Density-matrix bounds for CHOS as the C–S bond stretches, (7e, 6o)

The model geometry is planar Cs, with these bond lengths in Å: C–S 1.76; C–O 1.20; C–H 1.12. Angles: O–C–S 126°, H–C–S 110°. From there C–S is set to r = 1.5, 1.76, 2.1, 2.6, 3, 3.5 and 4.4 Å, the pieces moving rigidly. At each point H is the Coulomb Hamiltonian of 7 electrons in the 6 natural orbitals of a ²A′ CASSCF/cc-pVDZ solution, with 12 inner orbitals (10 a′, 2 a″) kept full. This finite model is defined by its integrals in double precision, and its lower bounds say nothing about the continuum.

Orbitals at 1.76 Å (Cs labels; main atomic weights; outer means beyond the valence shells):
1 (a′): mainly s; S 3s 84%, C 2p 12%
2 (a″): S 3pπ
3 (a′): σ(C–S); S 3p 59%, C 2p 21%
4 (a′): S 3p
5 (a′): σ*(C–S); S 3p 37%, C 2p 23%, non-valence 16%
6 (a″): partly outer

E(r) is H's lowest doublet eigenvalue, in millihartree (mEh) from −510.811 hartree. The correlation energy will mean its depth below Φ, the high-spin determinant of these orbitals with most weight in that state. How do the lower bounds hold up along this path, and what do they prove about its shape?

Energy bounds are rounded outwards (lower ones down, upper ones up). The gaps and percentages that follow come from the printed numbers.

⟨H⟩ is linear in the one- and two-electron density matrices (the moments), so its minimum under conditions that every state obeys is a lower bound, here certified in interval arithmetic. The minimizing moments are called the optimum. With annihilators a, occupations n = a†a and their total N, ⟨B†B⟩ ≥ 0 for any linear combination B of monomials aa (D), a†a† (Q) or a†a (G). For aaa (T1) or a†aa (T2), the three-electron terms cancel in ⟨B†B + BB†⟩ ≥ 0. With S_z = S = 1/2, the sum rules are ⟨X(N↑ − 4)⟩ = ⟨X(N↓ − 3)⟩ = ⟨XS₊⟩ = 0 for X = 1 or a†a.

Full CI gives the trial state Ψ (²A′), which is numerically exact, so the gaps below are the lower bounds' own slack.
r | natural occupations | weight of Φ | correlation energy | E ≤
1.5 Å | 2.00 1.98 1.98 1.00 0.02 0.02 | 0.98 | 35.9 | 11.902
1.76 Å | 2.00 1.98 1.97 1.00 0.03 0.02 | 0.97 | 37.2 | −37.075
2.1 Å | 1.99 1.99 1.94 1.00 0.07 0.01 | 0.96 | 42.7 | −16.669
2.6 Å | 1.99 1.99 1.76 1.00 0.24 0.01 | 0.86 | 66.9 | 26.706
3 Å | 1.99 1.99 1.51 1.00 0.50 0.01 | 0.69 | 100 | 44.689
3.5 Å | 1.99 1.99 1.25 1.00 0.76 0.01 | 0.52 | 144 | 52.452
4.4 Å | 1.99 1.99 1.06 1.00 0.94 0.01 | 0.40 | 195 | 55.011
At 3.5 Å and 4.4 Å, Φ is a poor reference. It may lie well above the Hartree–Fock determinant, which would make the relative gaps there look smaller.

Lower bounds, with each gap as a share of the correlation energy:
r | DQ | DQG | DQG+T1 | DQG+T1+T2
1.5 Å | −72.0 (234%) | 9.25 (7.4%) | 10.992 (2.5%) | 11.871 (0.086%)
1.76 Å | −119.4 (221%) | −39.93 (7.7%) | −38.121 (2.8%) | −37.106 (0.083%)
2.1 Å | −90.9 (174%) | −20.55 (9.1%) | −18.012 (3.1%) | −16.700 (0.073%)
2.6 Å | −29.2 (84%) | 21.03 (8.5%) | 24.28 (3.6%) | 26.641 (0.097%)
3 Å | −6.2 (51%) | 39.08 (5.6%) | 42.11 (2.6%) | 44.609 (0.080%)
3.5 Å | 1.7 (35%) | 47.25 (3.6%) | 49.92 (1.8%) | 52.384 (0.047%)
4.4 Å | 5.8 (25%) | 49.86 (2.6%) | 52.30 (1.4%) | 54.946 (0.033%)
mean seconds | 0.3 | 0.5 | 0.9 | 5.2

Next is the DQG optimum, uncertified. An eigenvalue is the least value of a condition's mean square over B with coefficients of norm 1 (– if above −10⁻⁵). At 2.6 Å, 3 Å, 3.5 Å and 4.4 Å another doublet is so close that the optimum may resemble a mixture of states.
r | DQG gap | largest difference from Ψ's occupations | T1 eigenvalue | T2 eigenvalue | gap closed by T1
1.5 Å | 2.652 | 0.0054 | −0.0034 | −0.0061 | 66%
1.76 Å | 2.855 | 0.0087 | −0.0032 | −0.0065 | 63%
2.1 Å | 3.881 | 0.032 | −0.0042 | −0.0084 | 65%
2.6 Å | 5.676 | 0.074 | −0.0053 | −0.0069 | 57%
3 Å | 5.609 | 0.11 | −0.0051 | −0.0072 | 54%
3.5 Å | 5.202 | 0.13 | −0.0058 | −0.0073 | 51%
4.4 Å | 5.151 | 0.15 | −0.0053 | −0.0075 | 47%

At 1.76 Å, Ψ has the leading weights |222100⟩ 0.973, |220120⟩ 0.0087, |211111⟩ 0.0085 (digits are occupations of that point's natural orbitals, in order). The DQG optimum violates T2, for example on orbitals 2 [S 3pπ], 3 [σ(C–S)], 4 [S 3p], 5 [σ*(C–S)] and 6 [partly outer]. Take B₁ = a†₃↑a₆↓a₄↓ and B₂ = a†₅↑a₄↓a₂↓ (braces are anticommutators).
rounded mean of | Ψ | DQG
{B₁†, B₁} = (1−n₃↑)n₄↓n₆↓ + n₃↑(1−n₄↓)(1−n₆↓) = n₃↑ − n₃↑n₄↓ − n₃↑n₆↓ + n₄↓n₆↓ | 0.977 | 0.976
{B₂†, B₂} = n₂↓n₄↓(1−n₅↑) + (1−n₂↓)(1−n₄↓)n₅↑ | 0.003 | −0.001
{B₁†, B₂} = −[n₄↓ + (1−n₄↓)]a†₅↑a†₆↓a₃↑a₂↓ = −a†₅↑a†₆↓a₃↑a₂↓ | −0.047 | −0.049
The last column's −0.001 for B₂ is already impossible, and the cross term makes it worse. For B = B₁ + 12B₂, ⟨B†B + BB†⟩ = 0.976 − 144×0.001 − 24×0.049 = −0.344, against 0.281 in Ψ. Alone, this 2×2 block gives E ≥ −39.81, closing 4.2% of the gap.

That optimum also violates T1, for example on orbitals 2 [S 3pπ] and 4 [S 3p]. For B = a₄↓a₄↑a₂↓, {B†, B} = n₂↓n₄↑n₄↓ + (1−n₂↓)(1−n₄↑)(1−n₄↓) = 1 − n₂↓ − n₄↑ − n₄↓ + n₂↓n₄↑ + n₂↓n₄↓ + n₄↑n₄↓ has the rounded mean 0.000 in Ψ, but −0.002 in that optimum. Alone, this inequality gives E ≥ −39.82, closing 3.9% of the gap.

At 2.6 Å, where the DQG gap is largest in mEh, Ψ has the leading weights |222100⟩ 0.857, |220120⟩ 0.103, |221110⟩ 0.031. The DQG optimum violates T1, for example on orbitals 2 [S 3pπ], 3 [σ(C–S)], 5 [σ*(C–S)] and 6 [outer S d]. Take B₁ = a₆↑a₅↑a₂↓ and B₂ = a₆↑a₃↓a₂↑.
rounded mean of | Ψ | DQG
{B₁†, B₁} = n₂↓n₅↑n₆↑ + (1−n₂↓)(1−n₅↑)(1−n₆↑) = 1 − n₂↓ − n₅↑ − n₆↑ + n₂↓n₅↑ + n₂↓n₆↑ + n₅↑n₆↑ | 0.0015 | 0.0589
{B₂†, B₂} = n₂↑n₃↓n₆↑ + (1−n₂↑)(1−n₃↓)(1−n₆↑) | 0.0010 | 0.0025
{B₁†, B₂} = [n₆↑ + (1−n₆↑)]a†₂↓a†₅↑a₃↓a₂↑ = a†₂↓a†₅↑a₃↓a₂↑ | −0.0002 | 0.0207
In the last column the cross term's size exceeds the Cauchy–Schwarz limit √(0.0589×0.0025) = 0.0121. For B = B₁ − 2B₂, ⟨B†B + BB†⟩ = 0.0589 + 4×0.0025 − 4×0.0207 = −0.0139, against 0.0063 in Ψ. Alone, this 2×2 block gives E ≥ 21.17, closing 2.5% of the gap.

That optimum also violates T2, for example on orbitals 2 [S 3pπ], 3 [σ(C–S)], 5 [σ*(C–S)] and 6 [outer S d]. Take B₁ = a†₃↓a₆↑a₂↓ and B₂ = a†₅↑a₆↑a₂↑.
rounded mean of | Ψ | DQG
{B₁†, B₁} = n₂↓(1−n₃↓)n₆↑ + (1−n₂↓)n₃↓(1−n₆↑) = n₃↓ − n₂↓n₃↓ + n₂↓n₆↑ − n₃↓n₆↑ | 0.0024 | 0.0611
{B₂†, B₂} = n₂↑(1−n₅↑)n₆↑ + (1−n₂↑)n₅↑(1−n₆↑) | 0.0018 | 0.0042
{B₁†, B₂} = −[n₆↑ + (1−n₆↑)]a†₂↓a†₅↑a₃↓a₂↑ = −a†₂↓a†₅↑a₃↓a₂↑ | 0.0002 | −0.0207
In the last column the cross term's size exceeds the Cauchy–Schwarz limit √(0.0611×0.0042) = 0.0160. For B = B₁ + 3B₂, ⟨B†B + BB†⟩ = 0.0611 + 9×0.0042 − 6×0.0207 = −0.0253, against 0.0198 in Ψ. Alone, this 2×2 block gives E ≥ 21.08, closing 0.9% of the gap.

At 4.4 Å, Ψ has the leading weights |222100⟩ 0.402, |220120⟩ 0.342, |221110⟩ 0.242. The DQG optimum violates T1, for example on orbitals 1 [S 3s], 2 [S 3pπ] and 6 [outer S d]. For B = a₆↓a₂↓a₁↓, {B†, B} = n₁↓n₂↓n₆↓ + (1−n₁↓)(1−n₂↓)(1−n₆↓) = 1 − n₁↓ − n₂↓ − n₆↓ + n₁↓n₂↓ + n₁↓n₆↓ + n₂↓n₆↓ has the rounded mean 0.000 in Ψ, but −0.005 in that optimum. Alone, this inequality, the better of two tried, gives E ≥ 50.18, closing 6.2% of the gap.

One point's lower bound and another's upper bound enclose E(4.4 Å) − E(1.76 Å), which the trial energies put at 92.086.
conditions | at least | at most | width over that
DQG | 49.86 − (−37.075) = 86.935 | 55.011 − (−39.93) = 94.941 | 8.7%
DQG+T1 | 52.30 − (−37.075) = 89.375 | 55.011 − (−38.121) = 93.132 | 4.1%
DQG+T1+T2 | 54.946 − (−37.075) = 92.021 | 55.011 − (−37.106) = 92.117 | 0.10%
DQG proves that 1.76 Å is the lowest of these points in this orbital space, whereas DQ cannot rule out 1.5 Å or 2.1 Å.